Is CSe₂ linear or bent?

Let ρ be the departure of the Se–C–Se angle of CSe₂ from 180°, in radians, and model the bend as motion in a whole plane with radius ρ. In cm⁻¹,

H = −1.97∇² + V, V = 12049ρ² + 1781ρ⁴.

V was fitted to CCSD(T)/def2-TZVPP energies along a relaxed scan to ρ = 0.8 (rms error 2 cm⁻¹), and K = 1.97 comes from the mass-weighted length of that path's inner part; the rounded numbers define H. Its levels E(n, ℓ) have n radial nodes and angular momentum ℓ. Bound γ = 1 − 4[E(0,1) − E(0,0)]/[E(1,0) − E(0,0)], which is −1 for a harmonic linear molecule and +1 for a rigidly bent one. All claims are about this model, not about experiment.

Bounds, including derived ones, are rounded outwards (lower ones down, upper ones up). Slacks come from the printed numbers.

V is lowest at 180°, with harmonic quantum 2√(1.97·12049) = 308.1. Put t = ρ². The uncertainty relation in sector ℓ is ⟨−∇²⟩⟨t⟩ ≥ (ℓ + 1)², so a line under V(t) gives a bound. V exceeds its tangent at t = b by 1781(t − b)². For ℓ = 0, b = 0.01 gives −0.178 + 2√(1.97·12084.62), so E(0,0) ≥ 308.41. For ℓ = 1, b = 0.03 gives −1.603 + 4√(1.97·12155.86), so E(0,1) ≥ 617.39. For ℓ = 2, b = 0.04 gives −2.850 + 6√(1.97·12191.48), so E(0,2) ≥ 926.99.

From above, the radial function ρ^p exp(−kt) has ⟨tʲ⟩ = (p + 1)…(p + j)/(2k)ʲ and kinetic energy 2Kk(1 + ℓ²/p), or 2Kk at ℓ = 0. For ℓ = 0, p = 0 and k = 39.3 give kinetic energy 154.84200 and ⟨V⟩ = 153.29517 + 0.57657, so E(0,0) ≤ 308.7138. For ℓ = 1, p = 1 and k = 39.3 give kinetic energy 309.68400 and ⟨V⟩ = 306.59033 + 1.72970, so E(0,1) ≤ 618.0041. For ℓ = 2, p = 2 and k = 39.4 give kinetic energy 465.70800 and ⟨V⟩ = 458.71827 + 3.44186, so E(0,2) ≤ 927.8682.

Barta's bound, the least local energy Hψ/ψ of a nodeless radial function, can follow the shape of V. The function exp(−40.6033t)(1 + 2.07t)^0.69 has local energy

(308.699 + 1280.33t + 1143.25t² + 3336.16t³ + 7631.41t⁴)/(1 + 2.07t)²,

which dips to 308.6990 at t = 0 and 308.6997 at t = 0.025. The table gives its minimum, checked by Sturm's theorem, and each bound's slack, which is its distance to the opposite bound in the last row of the final table, relative to the zero-point energy 308.7.

ℓ | Barta's function | bound | slack | slack of the tangent | slack from above
0 | exp(−40.6033t)(1 + 2.07t)^0.69 | 308.699 | 0.0046% | 0.098% | 0.00019%
1 | ρ exp(−42.4182t)(1 + 0.916t)^3.5 | 617.984 | 0.0062% | 0.20% | 0.00032%
2 | ρ² exp(−43.0786t)(1 + 0.766t)^5 | 927.834 | 0.011% | 0.28% | 0.00054%

E(1,0) has a node, so Barta's bound does not reach it. Write V = −5.786469 + 12252.034ρ² + 1781(ρ² − 0.057)², and replace the square of R = ρ² − 0.057 by RPR ≤ R², where P projects on N states of the oscillator in front, as Bazley and Fox do. That lowers every level and leaves a finite matrix. With Ritz values from above, in N + 1 states:

N | E(0,0) | E(0,1) | E(0,2) | E(1,0) | γ | time
1 | [308.42, 308.72] | [617.43, 618.01] | [927.00, 927.87] | [926.6, 928.5] | [−1.005, −0.991] | 10 ms
2 | [308.71320, 308.71322] | [618.00311, 618.00313] | [927.86653, 927.86655] | [927.2, 928.5] | [−1.0004, −0.9961] | 10 ms
3 | [308.71321, 308.71322] | [618.00312, 618.00313] | [927.86653, 927.86655] | [928.44164, 928.44166] | [−0.996294, −0.996293] | 10 ms

So in this model CSe₂ is close to the linear limit. E(1,0) − E(0,2), which is zero for an oscillator, lies in [0.57509, 0.57513]; first order in 1781ρ⁴ gives 2·1781·1.97/12049 = 0.582.

Gaps and ratios use the printed bounds unless stated. Intermediate decimals and uncertified values are each rounded from full precision. The verdict uses the row N = 3.